Effective mass along ∇x from the ground state's density, in a square lattice with plane group p4gm

In the infinite continuum, H = −∇² + (∇²√ρ)/√ρ has ground state √ρ, where

ρ = 1 + 0.25 C₁ − 0.4 C₂
C₁ = cos x cos y
C₂ = sin 3x sin 2y − sin 2x sin 3y

For small k along ∇x the lowest band is φ|k|². Bound φ = m/m*, which is also a mean-field condensate's superfluid fraction at this density.

Bounds are rounded outwards (lower ones down, upper ones up). Percentages come from the printed numbers.

For periodic u, the state √ρ exp(iκ(x + u)) has energy κ²J, where J = ⟨ρ|∇(x + u)|²⟩ is a mean over the cell. The best u is exact to order κ², so φ = min J. Subdividing the cell proves 0.1 ≤ ρ ≤ 1.57, so φ ≥ 0.1. By Cauchy–Schwarz, any conserved current also gives a lower bound. A uniform one gives φ ≥ 1/⟨1/ρ⟩ ≥ 0.83, and straight streamlines (Leggett) the mean of each line's harmonic mean, φ ≥ 0.84. At fixed x, ρ averages to 1, so no u(x) improves on φ ≤ 1.

Any u has a residual r = ∇·ρ∇(x + u), and correcting it would lower J by exactly ⟨r (−∇·ρ∇)⁻¹ r⟩. Replacing ρ there by its extremes puts the minimum between J − R/0.1 and J − R/1.57, where R = ⟨r (−∇²)⁻¹ r⟩. These 18 waves are needed, with −∇²f = tf:

wave | t | mean square
f₁ = sin x cos y | 2 | 1/4
f₂ = cos 3x sin 2y | 13 | 1/4
f₃ = cos 2x sin 3y | 13 | 1/4
f₄ = sin 2x | 4 | 1/2
f₅ = cos 2x sin y | 5 | 1/4
f₆ = cos x sin 2y | 5 | 1/4
f₇ = sin 2x cos 2y | 8 | 1/4
f₈ = sin 4x | 16 | 1/2
f₉ = cos 4x sin y | 17 | 1/4
f₁₀ = cos x sin 4y | 17 | 1/4
f₁₁ = cos 4x sin 3y | 25 | 1/4
f₁₂ = cos 3x sin 4y | 25 | 1/4
f₁₃ = sin 5x cos y | 26 | 1/4
f₁₄ = sin x cos 5y | 26 | 1/4
f₁₅ = sin 6x | 36 | 1/2
f₁₆ = sin 5x cos 5y | 50 | 1/4
f₁₇ = sin 6x cos 4y | 52 | 1/4
f₁₈ = sin 4x cos 6y | 52 | 1/4

∇x·∇C₁ = −f₁ and ∇x·∇C₂ = 3 f₂ − 2 f₃. So u = 0 has r = −0.25 f₁ − 1.2 f₂ + 0.8 f₃ and R = 0.25²×(1/4)/2 + 1.2²×(1/4)/13 + 0.8²×(1/4)/13 ≈ 0.04781, giving 0.521 ≤ φ ≤ 0.970, which gains nothing from below. Next vary u in f₁, f₂ and f₃.

−∇·(C₁∇f₁) = (1/2) f₄ + f₇
−∇·(C₂∇f₁) = (1/4) f₂ + (1/4) f₃ − (3/4) f₅ + (3/4) f₆ − (3/4) f₉ − (3/4) f₁₀ − (7/4) f₁₁ + (7/4) f₁₂
−∇·(C₁∇f₂) = 3 f₃ + 2 f₅ + (7/2) f₉ + (9/2) f₁₁
−∇·(C₂∇f₂) = (1/4) f₁ − (13/4) f₁₃ − (13/4) f₁₄ + (9/2) f₁₅ + (25/4) f₁₆ − (13/2) f₁₇
−∇·(C₁∇f₃) = 3 f₂ + 2 f₆ + (7/2) f₁₀ + (9/2) f₁₂
−∇·(C₂∇f₃) = (1/4) f₁ − 2 f₈ + (13/4) f₁₃ − (13/4) f₁₄ − (25/4) f₁₆ + (13/2) f₁₈

With coefficients c₁, c₂ and c₃, J = 1 + 0.125 c₁ + 0.6 c₂ − 0.4 c₃ + 0.5 c₁² − 0.05 c₁c₂ − 0.05 c₁c₃ + 3.25 c₂² + 0.375 c₂c₃ + 3.25 c₃². Near its minimum, u = −0.13 f₁ − 0.1 f₂ + 0.07 f₃ has J ≈ 0.9498 and
r = 0.007 f₁ + 0.0345 f₂ − 0.048 f₃ + 0.01625 f₄ + 0.089 f₅ − 0.074 f₆ + 0.0325 f₇ − 0.056 f₈ + 0.1265 f₉ − 0.02225 f₁₀ + 0.2035 f₁₁ − 0.16975 f₁₂ + 0.221 f₁₃ + 0.039 f₁₄ − 0.18 f₁₅ − 0.425 f₁₆ + 0.26 f₁₇ + 0.182 f₁₈.
Then R ≈ 0.00417 (its largest parts being 22% from f₁₆, 11% from f₁₃ and 11% from f₁₅), so 0.908 ≤ φ ≤ 0.948. The best u has the symmetry of ∇x·∇ρ, and all such waves up to a cutoff give:

symmetrized waves in u | J ≤ | φ ≥ | φ ≤ | width/(1 − φ) | time
11 with t ≤ 13 | 0.949 | 0.915 | 0.947 | 57% | 1 ms
25 with t ≤ 32 | 0.948 | 0.923 | 0.946 | 41% | 1 ms
56 with t ≤ 72 | 0.9442 | 0.9401 | 0.9440 | 6.9% | 1 ms
124 with t ≤ 157 | 0.94353 | 0.94312 | 0.94351 | 0.69% | 6 ms
273 with t ≤ 346 | 0.943445 | 0.943414 | 0.943443 | 0.051% | 8 ms
401 with t ≤ 509 | 0.9434385 | 0.9434329 | 0.9434382 | 0.0094% | 16 ms

So 1.0599528 ≤ m*/m ≤ 1.0599588. Second order in ρ − 1 gives 1 − 0.04781, which is provably too high, by about 15% of 1 − φ.

Changing the modulation gives:

ρ | second order | certified φ
1 + 0.125 C₁ − 0.2 C₂ | 0.9880 | [0.9874, 0.9875]
1 − 0.125 C₁ + 0.2 C₂ | 0.9880 | [0.9881, 0.9882]
1 − 0.4 C₂ | 0.9600 | [0.9576, 0.9577]
1 + 0.25 C₁ | 0.9922 | [0.9921, 0.9922]